Anisotropic Rabi model with a Stark term: fifth level of a sector

A doublet (σz = ±1, σ₊ = σ₋† = |↑⟩⟨↓|) couples to an untruncated oscillator a. In units of a's quantum,
H = a†a + 0.25σz + 0.5σz a†a + 0.6(aσ₊ + a†σ₋) + 0.4(a†σ₊ + aσ₋).
Enclose the fifth-lowest eigenvalue E among the states that H connects to |0,↓⟩ (no quanta).

Bounds are rounded outwards (lower ones down, upper ones up). Gaps come from the printed numbers.

aσ₊ annihilates |0,↓⟩, and a†σ₊ and a†σ₋ alternately generate |0,↓⟩, |1,↑⟩, |2,↓⟩, |3,↑⟩, |4,↓⟩, …. In this chain d(n) = ⟨n|H|n⟩ and β(n) = ⟨n−1|H|n⟩², counting sites from 0.
|2j,↓⟩: d(2j) = 2j − 0.25 − 0.5(2j) = j − 0.25, β(2j) = 0.36(2j).
|2j+1,↑⟩: d(2j+1) = (2j+1) + 0.25 + 0.5(2j+1) = 3j + 1.75, β(2j+1) = 0.16(2j+1).
Thus d = −0.25, 1.75, 0.75, 4.75, 1.75, 7.75, 2.75, 10.75, … and β = 0, 0.16, 0.72, 0.48, 1.44, 0.8, 2.16, 1.12, ….

For any weight q > 0, a link can lower the energy by at most qψ(n)² + (β/q)ψ(n−1)², by a completed square. So H ≥ diag R, with R(n) = d(n) − q(n) − β(n+1)/q(n+1) and q(0) = 0. For the tail, q(2j) = 0.15(2j) and q(2j+1) = 0.8(2j+1) give
R(2j) = j − 0.25 − 0.15(2j) − 0.2 = 0.7j − 0.45,
R(2j+1) = 3j + 1.75 − 0.8(2j+1) − 2.4 = 1.4j − 1.45.
Beyond site 10, R(n) ≥ R(12) = 3.75 ≥ x = 2.276, so there the pivots of H − x, eliminated inwards by p(n) = d(n) − x − β(n+1)/p(n+1), are at least q(n). From q(11) = 8.8, rounding down:
p(10): 2.474 − 1.76/8.8 → 2.274
p(9): 11.474 − 3.6/2.274 → 9.89
p(8): 1.474 − 1.44/9.89 → 1.328
p(7): 8.474 − 2.88/1.328 → 6.305
p(6): 0.474 − 1.12/6.305 → 0.296
p(5): 5.474 − 2.16/0.296 → −1.824
p(4): −0.526 + 0.8/1.824 → −0.088
p(3): 2.474 + 1.44/0.088 → 18.837
p(2): −1.526 − 0.48/18.837 → −1.552
p(1): −0.526 + 0.72/1.552 → −0.063
p(0): −2.526 + 0.16/0.063 → 0.013
With four negative pivots, Sylvester's law of inertia allows at most four levels below x, so E ≥ 2.276.

Cutting the chain after site 10 can only raise each level (Ritz). At x = 2.278, rounding up:
p(10): 2.472 → 2.472
p(9): 11.472 − 3.6/2.472 → 10.016
p(8): 1.472 − 1.44/10.016 → 1.329
p(7): 8.472 − 2.88/1.329 → 6.305
p(6): 0.472 − 1.12/6.305 → 0.295
p(5): 5.472 − 2.16/0.295 → −1.85
p(4): −0.528 + 0.8/1.85 → −0.095
p(3): 2.472 + 1.44/0.095 → 17.63
p(2): −1.528 − 0.48/17.63 → −1.555
p(1): −0.528 + 0.72/1.555 → −0.064
p(0): −2.528 + 0.16/0.064 → −0.028
Five are negative, so E < 2.278.

Likewise, with more digits and enough sites to converge, for levels 1 to 6:
level | uncoupled | lower | upper
1 | −0.25 | −0.3645 | −0.3644
2 | 0.75 | 0.2257 | 0.2258
3 | 1.75 | 1.2146 | 1.2147
4 | 1.75 | 2.2155 | 2.2156
5 | 2.75 | 2.2768 | 2.2769
6 | 3.75 | 3.2366 | 3.2367
Levels 4 and 5 stay at least 0.0612 apart.

Levels 4 to 6 have the mean spacing D ≈ 0.511. Each row is a separate certificate, whose pivots keep more digits than the worked ones.
last site kept | lower (pivots) | upper (chain cut there) | gap/D | time
4 | 1.35 (tail) | 5.28 | 7.7 | 2 ms
5 | 1.65 (tail) | 5.25 | 7.0 | 2 ms
7 | 2.275 | 2.294 | 0.037 | 2 ms
8 | 2.2762 | 2.2784 | 0.0043 | 4 ms
10 | 2.276869 | 2.276890 | 4.1e-5 | 4 ms
12 | 2.276876241 | 2.276876321 | 1.6e-7 | 3 ms
(tail): set by the least R further out.

The uncertified eigenvector's largest weights are 53% on |1,↑⟩, 23% on |6,↓⟩ and 16% on |2,↓⟩, with ⟨a†a⟩ ≈ 2.57 and ⟨σz⟩ ≈ 0.094.